The best order of 7 unequal ions in a linear harmonic trap

7 classical particles move on the x axis: 2 of kind A (charge q = 1, trap energy 1.5x²), 2 of kind B (charge q = 3, trap energy 2x²), 1 of kind C (charge q = 4, trap energy 0.5x²) and 2 of kind D (charge q = 4, trap energy 1.5x²). A pair at distance r adds qq′/r. Find the order in the ground state, and enclose its energy E₀.

Bounds, including the cost of other orders, are rounded outwards (lower ones down, upper ones up), and the closest rival's energy down and its slack up. Percentages come from the printed bounds.

Clusters first. Write each trap energy as kx²/2. The k total 21, so Lagrange's identity bounds the trap energy below by Σ_pairs kk′r²/42, and each pair can be minimized alone.
pair | number | energy | best r | minimum
AA | 1 | (3/14)r² + 1/r | 1.326 | 1.1309
AB | 4 | (2/7)r² + 3/r | 1.738 | 2.5892
AC | 2 | (1/14)r² + 4/r | 3.037 | 1.9759
AD | 4 | (3/14)r² + 4/r | 2.105 | 2.8497
BB | 1 | (8/21)r² + 9/r | 2.277 | 5.9277
BC | 2 | (2/21)r² + 12/r | 3.979 | 4.5237
BD | 4 | (2/7)r² + 12/r | 2.759 | 6.5243
CD | 2 | (1/14)r² + 16/r | 4.82 | 4.9790
DD | 1 | (3/14)r² + 16/r | 3.342 | 7.1809
So E₀ ≥ 85.04. The sum of a triple's three such pair energies has the minimum (certified as below) AAB 6.802 (×2), AAC 5.245 (×1), AAD 7.229 (×2), BAB 11.596 (×2), BAC 9.158 (×4), BAD 12.286 (×8), CAD 9.814 (×4), DAD 13.049 (×2), BBC 15.627 (×1), BBD 20.630 (×2), CBD 16.412 (×4), DBD 21.454 (×2), CDD 18.154 (×1). Each pair lies in 5 triples, and dividing the total by 5 gives E₀ ≥ 88.07. The 35 clusters of 4, divided by 10, give 92.05. The 21 clusters of 5, divided by 10, give 95.65.

In a fixed order each pair energy is convex in x′ − x, so it lies above its tangent at trial positions, a constant force qq′/r². The particles then decouple. With G the net force on one from the others, minimizing kx²/2 − Gx gives E ≥ E_trial − Σ (kx − G)²/(2k) for that whole order. Take CDBAABD at −4.6, −2.19, −0.81, −0.05, 0.44, 1.24, 2.76. For each later particle, a row gives the distance, the pair energy and the force on that particle.
C₁ | 2.41, 6.639, 2.755 | 3.79, 3.166, 0.835 | 4.55, 0.879, 0.193 | 5.04, 0.794, 0.157 | 5.84, 2.055, 0.352 | 7.36, 2.174, 0.295
D₂ | 1.38, 8.696, 6.301 | 2.14, 1.869, 0.873 | 2.63, 1.521, 0.578 | 3.43, 3.499, 1.02 | 4.95, 3.232, 0.653
B₃ | 0.76, 3.947, 5.194 | 1.25, 2.4, 1.92 | 2.05, 4.39, 2.142 | 3.57, 3.361, 0.942
A₄ | 0.49, 2.041, 4.165 | 1.29, 2.326, 1.803 | 2.81, 1.423, 0.507
A₅ | 0.8, 3.75, 4.688 | 2.32, 1.724, 0.743
B₆ | 1.52, 7.895, 5.194
particle | G | kx | slack
C₁ | −4.587 | −4.6 | 8.5×10⁻⁵
D₂ | −6.67 | −6.57 | 0.0017
B₃ | −3.062 | −3.24 | 0.0040
A₄ | −0.215 | −0.15 | 0.00070
A₅ | 1.389 | 1.32 | 0.00079
B₆ | 4.811 | 4.96 | 0.0028
D₇ | 8.334 | 8.28 | 0.00049
The rows' pair energies sum to 15.707 + 18.817 + 14.098 + 5.79 + 5.474 + 7.895, and the trap adds 33.882. The minimum for CDBAABD is therefore in [101.652, 101.664].

trial for CDBAABD | lower | upper | gap/E₀
equal spacing 1.2 from −4.1, matched to the equilibrium | 7 | 119 | 110%
equilibrium rounded to 0.1 | 101.12 | 101.73 | 0.60%
equilibrium rounded to 0.01 | 101.652 | 101.664 | 0.012%
equilibrium rounded to 0.001 | 101.662112 | 101.662133 | 2.1×10⁻⁵%
Measured from the final upper bound, the cluster bounds leave 16%, 13%, 9.5% and 5.9%.

The closest rival, CDABABD, taken at −4.53, −2.12, −1.01, −0.26, 0.47, 1.28, 2.81, has the unbalanced forces −0.018, 0.107, −0.037, −0.198, 0.129, 0.087, −0.071, so it can't go below its energy less its slack, 102.276 − 0.012 = 102.264. Certifying all 318 orders (up to reflection) at their equilibria, in interval arithmetic, took 0.5 s. The table has the lowest 14 and the highest two.
rank | order | spacings | E, at least
1 | CDBAABD | 2.41, 1.39, 0.76, 0.49, 0.79, 1.53 | 101.662130
2 | CDABABD | 2.42, 1.10, 0.75, 0.74, 0.81, 1.52 | 102.275
3 | CDAABBD | 2.42, 1.09, 0.51, 0.72, 1.08, 1.52 | 102.392
4 | CDBABAD | 2.40, 1.39, 0.77, 0.75, 0.75, 1.25 | 103.00
5 | CBBAADD | 2.38, 1.15, 0.75, 0.50, 0.93, 1.59 | 103.69
6 | CDBBAAD | 2.40, 1.39, 1.05, 0.70, 0.52, 1.24 | 103.78
7 | CDABBAD | 2.41, 1.10, 0.75, 1.03, 0.74, 1.25 | 103.80
8 | CBABADD | 2.38, 0.88, 0.73, 0.74, 0.95, 1.58 | 104.30
9 | CBAABDD | 2.39, 0.87, 0.49, 0.72, 1.24, 1.57 | 104.45
10 | CBDAABD | 2.36, 1.23, 0.85, 0.49, 0.79, 1.52 | 104.99
11 | CBADABD | 2.38, 0.88, 0.80, 0.82, 0.81, 1.51 | 106.20
12 | CBAADBD | 2.38, 0.87, 0.49, 0.80, 1.17, 1.50 | 106.31
13 | CBDABAD | 2.36, 1.22, 0.86, 0.75, 0.74, 1.25 | 106.45
14 | CBBADAD | 2.37, 1.15, 0.76, 0.85, 0.81, 1.25 | 106.48
317 | ABCDDBA | 0.67, 1.00, 1.22, 1.19, 1.05, 0.69 | 143.95
318 | ABDCDBA | 0.68, 1.04, 1.17, 1.17, 1.04, 0.68 | 145.52
The first equilibrium's energy is at most 101.662131. So 101.662130 ≤ E₀ ≤ 101.662131, and the ground state is CDBAABD. Any inequivalent order costs at least 0.61 more, about 0.60% of E₀.